A waveguide of width 3 with three bulges

x | 0 | 4 | 6 | 10 | 12 | 18 | 19 | 23 | 27 | 29 | 35 | 37
ceiling | 3 | 0 | 2 | 2 | 0 | −2 | 1 | 1 | −1 | −3 | −2 | −4
floor | 0 | −1 | −2 | −3 | −4 | −5 | −5 | −4 | −3 | −4 | −6 | −7

Two hard walls run straight between these heights, and level beyond them. Bound the eigenvalues λₙ of −∇² below the continuum.

Bounds are rounded outwards (lower ones down, upper ones up), and all levels with the potential V are rounded down. Gaps and percentages come from the printed numbers.

The continuum's edge is π²/9 = 1.096623. A cross-section of width w costs at least V = π²/w², so the lowest level of −f″ + Vf is a lower bound. Trial states f(x) times the local transverse ground state instead see W = V + (π²(a² + ab + b²)/3 + (a − b)²/4)/w², where a and b are the floor's and ceiling's slopes. So every level of −f″ + Wf is an upper bound (Born–Huang).

x | w | a, b | Ww²
0 to 4 | 3 to 1 | −1/4, −3/4 | 61π²/48 + 1/16 = 12.61
4 to 6 | 1 to 4 | −1/2, 1 | 5π²/4 + 9/16 = 12.90
6 to 10 | 4 to 5 | −1/4, 0 | 49π²/48 + 1/64 = 10.09
10 to 12 | 5 to 4 | −1/2, −1 | 19π²/12 + 1/16 = 15.69
12 to 18 | 4 to 3 | −1/6, −1/3 | 115π²/108 + 1/144 = 10.52
18 to 19 | 3 to 6 | 0, 3 | 4π² + 9/4 = 41.73
19 to 23 | 6 to 5 | 1/4, 0 | 49π²/48 + 1/64 = 10.09
23 to 27 | 5 to 2 | 1/4, −1/2 | 17π²/16 + 9/64 = 10.63
27 to 29 | 2 to 1 | −1/2, −1 | 19π²/12 + 1/16 = 15.69
29 to 35 | 1 to 4 | −1/3, 1/6 | 37π²/36 + 1/16 = 10.21
35 to 37 | 4 to 3 | −1/2, −1 | 19π²/12 + 1/16 = 15.69

At the energy edge − κ², the solution that decays on the left starts with f′/f = κ. By Sturm, a level lies lower exactly if f has a node or ends with f′/f < −κ. In unit steps, integrate with each step's least V at κ = 0.82, and with its largest W at κ = 0.69. The integration carries unrounded values.

to x | w there | least V | f′/f | largest W | f′/f
1 | 5/2 | 1.097 | 0.820 | 2.017 | 1.125
2 | 2 | 1.579 | 1.042 | 3.151 | 1.568
3 | 3/2 | 2.467 | 1.404 | 5.602 | 2.223
4 | 1 | 4.386 | 1.978 | 12.605 | 3.460
5 | 5/2 | 1.579 | 1.151 | 12.900 | 3.504
6 | 4 | 0.617 | 0.640 | 2.064 | 1.313
7 | 17/4 | 0.546 | 0.469 | 0.631 | 0.573
8 | 9/2 | 0.487 | 0.364 | 0.559 | 0.322
9 | 19/4 | 0.437 | 0.277 | 0.498 | 0.145
10 | 5 | 0.395 | 0.193 | 0.447 | −0.033
11 | 9/2 | 0.395 | 0.137 | 0.775 | 0.117
12 | 4 | 0.487 | 0.175 | 0.981 | 0.398
13 | 23/6 | 0.617 | 0.306 | 0.716 | 0.354
14 | 11/3 | 0.672 | 0.417 | 0.782 | 0.380
15 | 7/2 | 0.734 | 0.506 | 0.858 | 0.444
16 | 10/3 | 0.806 | 0.583 | 0.946 | 0.527
17 | 19/6 | 0.888 | 0.655 | 1.049 | 0.617
18 | 3 | 0.984 | 0.726 | 1.168 | 0.710
19 | 6 | 0.274 | 0.322 | 4.636 | 1.970
20 | 23/4 | 0.274 | 0.122 | 0.305 | 0.504
21 | 11/2 | 0.299 | −0.008 | 0.334 | 0.119
22 | 21/4 | 0.326 | −0.110 | 0.366 | −0.141
23 | 5 | 0.358 | −0.200 | 0.404 | −0.442
24 | 17/4 | 0.395 | −0.288 | 0.588 | −0.857
25 | 7/2 | 0.546 | −0.236 | 0.868 | −3.031
26 | 11/4 | 0.806 | 0.131 | 1.405 | node
27 | 2 | 1.305 | 0.744 | 2.657 | –
28 | 3/2 | 2.467 | 1.379 | 6.973 | –
29 | 1 | 4.386 | 1.977 | 15.689 | –
30 | 3/2 | 4.386 | 1.990 | 10.206 | –
31 | 2 | 2.467 | 1.457 | 4.536 | –
32 | 5/2 | 1.579 | 1.113 | 2.552 | –
33 | 3 | 1.097 | 0.870 | 1.633 | –
34 | 7/2 | 0.806 | 0.682 | 1.134 | –
35 | 4 | 0.617 | 0.526 | 0.833 | –
36 | 7/2 | 0.617 | 0.473 | 1.281 | –
37 | 3 | 0.806 | 0.572 | 1.743 | –

The first ends above −0.82 with no node, so no level is below 0.4242. The second has a node, so λ₁ ≤ 0.6206. These and finer steps give these levels, where with V only the first is a bound:

step | levels with V | with W
1 | 0.4378, 0.5409, 0.7522, 0.8253, 0.8818, 1.0498 | 0.6075, 0.7213, 0.9921
1/4 | 0.4662, 0.5669, 0.8091, 0.8697, 0.9440 | 0.5566, 0.6769, 0.9505, 1.0691
1/32 | 0.4764, 0.5754, 0.8279, 0.8853, 0.9646 | 0.5448, 0.6659, 0.9378, 1.0374

Cutting off a lead 1.5 widths down with a Robin wall of coefficient κ leaves a tail that costs at least its threshold minus κ². So λₙ is at least the smaller of that and the cut region's n-th level, which finite elements bound by Lehmann–Goerisch. The same functions, with tails that decay at the rate κ, give upper bounds. Binding is the edge minus the upper bound.

n | κ | lower | upper | binding/edge | gap/binding
1 | 0.7517 | 0.531325 | 0.531337 | 51.5% | 0.0021%
2 | 0.6673 | 0.651204 | 0.651205 | 40.6% | 0.00022%
3 | 0.4499 | 0.894108 | 0.894164 | 18.5% | 0.028%
4 | 0.3549 | 0.970509 | 0.970585 | 11.5% | 0.060%

Neumann cuts at x = −1.5 and 38.5 leave level 5 at or above 1.103, so exactly four levels lie below the edge. Of the binding energies of the first four, in steps of 1/32, V gives 110%, 117%, 133% and 168%, and W gives 98%, 97%, 78% and 47%. The stepped V also has one spurious level.